Six neutrons in the 0k17/2 shell with J = 0 and J = 16 pairing: bounds on the lowest I = 1 level

Six neutrons occupy one j = 17/2 orbit, a finite basis of 18 states. In MeV,
H = −n₀ − 0.5 n₁₆,
where n_J counts the pairs of angular momentum J = 0, 2, …, 16. Bound E, the lowest of the four levels with total spin I = 1.

Bounds are rounded outwards (lower ones down, upper ones up), and the certificate's collected terms down. Gaps and percentages come from the printed numbers.

⟨H⟩ depends only on the mean n_J ≥ 0, so minimizing it under any conditions that every state obeys bounds E from below. There are 6·5/2 = 15 pairs, so E ≥ 15·(−1) = −15. Written as a sum over pairs, I² fixes X = 6 n₂ + 20 n₄ + 42 n₆ + 72 n₈ + 110 n₁₀ + 156 n₁₂ + 210 n₁₄ + 272 n₁₆ at I(I + 1) + 6·4·j(j + 1) = 2 + 1938 = 1940. These sum rules give −11.44, at n₀ = 535/68 and n₁₆ = 485/68.

The square of the rank-k multipole operator (k = 2, …, 17) can't be negative. Recoupled into pairs, it is G_k = 6 + 2 Σ R_k(J) n_J ≥ 0, with R_k(J) = −18{17/2 17/2 J; 17/2 17/2 k} (a 6j symbol). With v particles unpaired (the seniority), the quasi-spin Casimir gives n₀ = (6 − v)(14 − v)/36. Only v = 6 occurs here, so n₀ = 0.

Of these 17 inequalities the minimum violates nine. Each step imposes the violated one that raises the bound most. Only the closest runners-up are named, and bounds come from the unrounded minima.
1. Imposing n₀ ≤ 0 gives E ≥ −3.48, at n₂ ≈ 8.05 and n₁₆ ≈ 6.95. In its place, G₁₇ (which was −9.7) would give −5.57, G₅ (which was −16) would give −6.10 and G₃ (which was −13) would give −6.86.
2. G₃ = 6 − (9044 n₀ + 7091 n₂ + 3241 n₄ − 994 n₆ − 3766 n₈ − 3595 n₁₀ − 329 n₁₂ + 3640 n₁₄ + 1904 n₁₆)/4522 is −9.5 there. Imposing G₃ ≥ 0 gives E ≥ −3.12, at n₄ ≈ 5.66, n₆ ≈ 3.10 and n₁₆ ≈ 6.24. In its place, G₁₇ (which was −5.5) would give −3.28, G₅ (which was −8.4) would give −3.33 and G₁₂ (which was −2.1) would give −3.45.
3. G₄ = 6 + (14212 n₀ + 9229 n₂ + 763 n₄ − 5474 n₆ − 5126 n₈ + 935 n₁₀ + 5489 n₁₂ + 440 n₁₄ − 6256 n₁₆)/7106 is −1.27 there. Imposing G₄ ≥ 0 gives E ≥ −3.08, at n₂ ≈ 3.011, n₆ ≈ 5.774, n₈ ≈ 0.05532 and n₁₆ ≈ 6.160. In its place, G₆ (which was −4.3) would give −3.09.
4. G₁₂ ≈ 6 + 2 n₀ − 1.0065 n₂ + 0.7724 n₄ − 0.6705 n₆ + 0.5802 n₈ − 0.3031 n₁₀ − 0.5584 n₁₂ − 0.0918 n₁₄ − 0.0025 n₁₆ is −0.885 there. Imposing G₁₂ ≥ 0 gives E ≥ −3.08, at n₂ ≈ 2.81, n₄ ≈ 0.462, n₆ ≈ 5.39, n₈ ≈ 0.178 and n₁₆ ≈ 6.16.
Now all 17 hold. For a certificate, subtract the conditions with rounded multipliers, collect terms, and give all 15 pairs the lowest coefficient:
H ≥ H − 1.0084 (−n₀) − 0.087042 G₃ − 0.042145 G₄ − 0.0016459 G₁₂ + 0.001916 (X − 1940)
≥ −4.5021 + 0.0949 n₀ + 0.0949 n₂ + 0.0949 n₄ + 0.0949 n₆ + 0.0949 n₈ + 0.1365 n₁₀ + 0.2609 n₁₂ + 0.4699 n₁₄ + 0.0949 n₁₆
≥ −4.5021 + 15·0.0949 ≥ −3.08.
Leaving out one group at a time, the linear program falls to −5.02 without seniority, to −3.45 without the odd-rank G_k and to −3.12 without the even-rank G_k.

Trial states in this sector bound E from above. The best I = 1 vector in 668 determinants (0.3 s), with n_J ≈ 0, 0.84, 1.99, 1.61, 1.71, 1.59, 2.54, 2.45, 2.27, gives E ≤ −1.13. (A state of greatest G₂ does as well, to two decimals.) The best vector's excess of 1.95 MeV over −3.08 comes from the certificate's terms (multiplier times value in the unrounded state), led by 0.375·2.45 for n₁₄ (47%), 0.166·2.54 for n₁₂ (22%), 0.087042·3.56 for G₃ (16%), 0.042145·5.15 for G₄ (11%) and 0.0416·1.59 for n₁₀ (3%). The other 1% is rounding and smaller terms.

For O of the form a†a†a† (T1) or a†a†a (T2), the three-body terms of O†O + OO† ≥ 0 cancel, which leaves 46 matrix conditions on the n_J, of size ≤ 9. Step 4 violates 19, above all T2 at rank 11/2. That one implies 42 n₀ + 18 n₂ + 7 n₄ + 13 n₆ + 44 n₈ + 36 n₁₀ + 4 n₁₂ + 79 n₁₄ − 54 n₁₆ ≥ 0, where step 4 has −201, and this cut alone gives −2.73. With all 46, a minimum (uncertified) has n_J ≈ 0, 2.15, 1.60, 2.66, 1.55, 0.90, 0.21, 1.21, 4.73.
conditions | E ≥ | gap | time
sum rules | −11.44 | 1031% | <1 ms
linear program | −3.08 | 195% | 2 ms
+ T1 | −3.08 | 195% | 40 ms
+ T2 | −2.37 | 124% | 90 ms
Gaps to the upper bound are shares of the 1 MeV spread of the pair energies. So −2.37 ≤ E ≤ −1.13 MeV, with the lower bound from the T2 row, whose own certificate isn't printed.

Nearby spins have these numbers of levels, two lower bounds and upper bound.
I | levels | linear program | + T1, T2 | E ≤
0 | 8 | −5.02 | −4.06 | −3.96
1 | 4 | −3.08 | −2.37 | −1.13
2 | 16 | −4.43 | −3.68 | −3.24
3 | 14 | −3.66 | −2.93 | −2.23
4 | 26 | −4.45 | −3.69 | −2.74
5 | 21 | −3.70 | −2.95 | −2.20
6 | 34 | −4.50 | −3.71 | −2.74
7 | 28 | −3.75 | −2.97 | −2.21
The ground state lies at or below −3.96. Run on all 36 possible spins, listed or not, the linear program leaves I = 0, 2, 4, 6, 8, 10, 12, 13, 14, 15, 16, 17, 18, 19, 20, 21, 22, 23, 24, 25, 26, 28, 29, 30, 31, 32, 33, 34 or 36 for it, the least bound among the rest being −3.94 at I = 27. Adding T1 and T2 proves that I = 0, the least bound among the rest being −3.94 at I = 27, where only the linear program was run.